Barta's bound for the XXZ model on a 16-site fragment of the triangular lattice

For 16 spins 1/2, H = Σ (−SᵢˣSⱼˣ − SᵢʸSⱼʸ + SᵢᶻSⱼᶻ) over 25 bonds: the path 3–4–…–7, the path 10–11–…–14, 1–3, 1–4, 2–6, 2–7, 4–8, 5–8, 5–9, 6–9, 8–9, 8–11, 8–12, 9–12, 9–13, 10–15, 11–15, 13–16, 14–16. Bound the lowest energy E with total Sᶻ = 0, and the step from E to the lowest energy with Sᶻ = 1.

Bounds are rounded outwards (lower ones down, upper ones up) unless marked “about”. Errors and the step's range come from the printed bounds.

Every exchange element is −1/2, though the graph has odd loops, so E ≥ min Hψ/ψ for any ψ > 0 on the 12,870 configurations with 8 spins down. If a counts antiparallel bonds, ψ = 1 has Hψ/ψ = 6.25 − a. As a is at most 17 and averages 25×2×8×8/(16×15) = 40/3, −10.75 ≤ E ≤ −7.083.

Take ψ = tᵃ with t = 1.22. Exchanging an antiparallel bond's spins adds −½t^(the change in a) to the diagonal energy. The worst configuration at each a:
a | configurations | down spins of the worst | Hψ/ψ
17 | 936 | {1,2,4,6,8,10,12,14} | −2.25 − ½(9 + 4t⁻¹ + 4t⁻²) ≥ −9.734
16 | 1436 | {1,2,6,8,9,10,11,14} | −1.75 − ½(2t + 10 + 4t⁻¹) ≥ −9.610
15 | 2232 | {1,2,4,6,9,10,12,13} | −1.25 − ½(4t² + 2t + 6 + t⁻¹ + 2t⁻²) ≥ −9.529
14 | 1648 | {1,2,3,8,9,10,12,13} | −0.75 − ½(2t³ + 3t² + t + 5 + 2t⁻¹ + t⁻²) ≥ −9.065
13 | 2184 | {1,2,3,6,9,10,12,13} | −0.25 − ½(t⁴ + 2t³ + 6t² + 4) ≥ −9.639
12 | 1820 | {1,2,8…13} | 0.25 − ½(4t³ + 3t² + 5) ≥ −8.115
11 | 1072 | {1,2,4,7,8,10,11,12} | 0.75 − ½(2t⁴ + 2t³ + 4t² + 3) ≥ −7.758
10 | 760 | {1,2,5,6,8,9,11,12} | 1.25 − ½(t⁵ + t⁴ + t³ + 4t² + 2 + t⁻²) ≥ −6.430
9 | 408 | {1,2,3,4,7,8,11,12} | 1.75 − ½(3t⁴ + 2t³ + 4t²) ≥ −6.366
8 | 302 | {2,5,6,8…12} | 2.25 − ½(2t⁵ + 2t⁴ + 2t² + 2) ≥ −5.157
7 | 24 | {1,3,4,5,8,10,11,12} | 2.75 − ½(3t⁴ + t² + 2t + 1) ≥ −3.038
6 | 40 | {2,5…9,11,12} | 3.25 − ½(2t⁵ + 2t⁴ + 2t²) ≥ −3.157
5 | 8 | {1,3,4,5,8,10,11,15} | 3.75 − ½(3t⁴ + 2t³) ≥ −1.389
So E ≥ −9.734. Raising t worsens the row a = 13, and lowering it a = 17. Numerically, those values of a hold 3.7% and 36% of the true state's weight.

For comparison, H is half the sum of the stars of 2, 4 and 5 bonds around every site, with the minima −(2 + 2)/4, −(4 + 2)/4 and −(5 + 2)/4, so E ≥ ½(−8×1 − 6×1.5 − 2×1.75) = −10.25.

The eigenvector certifies −8.95686 ≤ E ≤ −8.95685. Barta's and Rayleigh's bounds, each optimized, with parameters counted after symmetry and errors relative to that upper end:
  tᵃ (1 parameter): −9.716 (8.5%) and −8.635 (3.6%)
  a factor per bond (6 parameters, 0.1 s): −9.404 (5.0%) and −8.917 (0.44%)
  + pairs at distance 2 (13 parameters, 0.1 s): −9.156 (2.2%) and −8.9526 (0.047%)
  + all pairs (18 parameters): −9.100 (1.6%) and −8.9536 (0.036%)
Rayleigh's best t is about 1.427, and at its unrounded value Barta's bound is about −13.3.

With 7 spins down, such functions give [−8.999, −8.8056]. So by them alone the step lies between −8.999 + 8.9536 = −0.0454 and −8.8056 + 9.1 = 0.2944, which doesn't even show its sign. That sector's eigenvector certifies [−8.80974, −8.80973], and the two eigenvectors narrow the difference to [0.14711, 0.14713].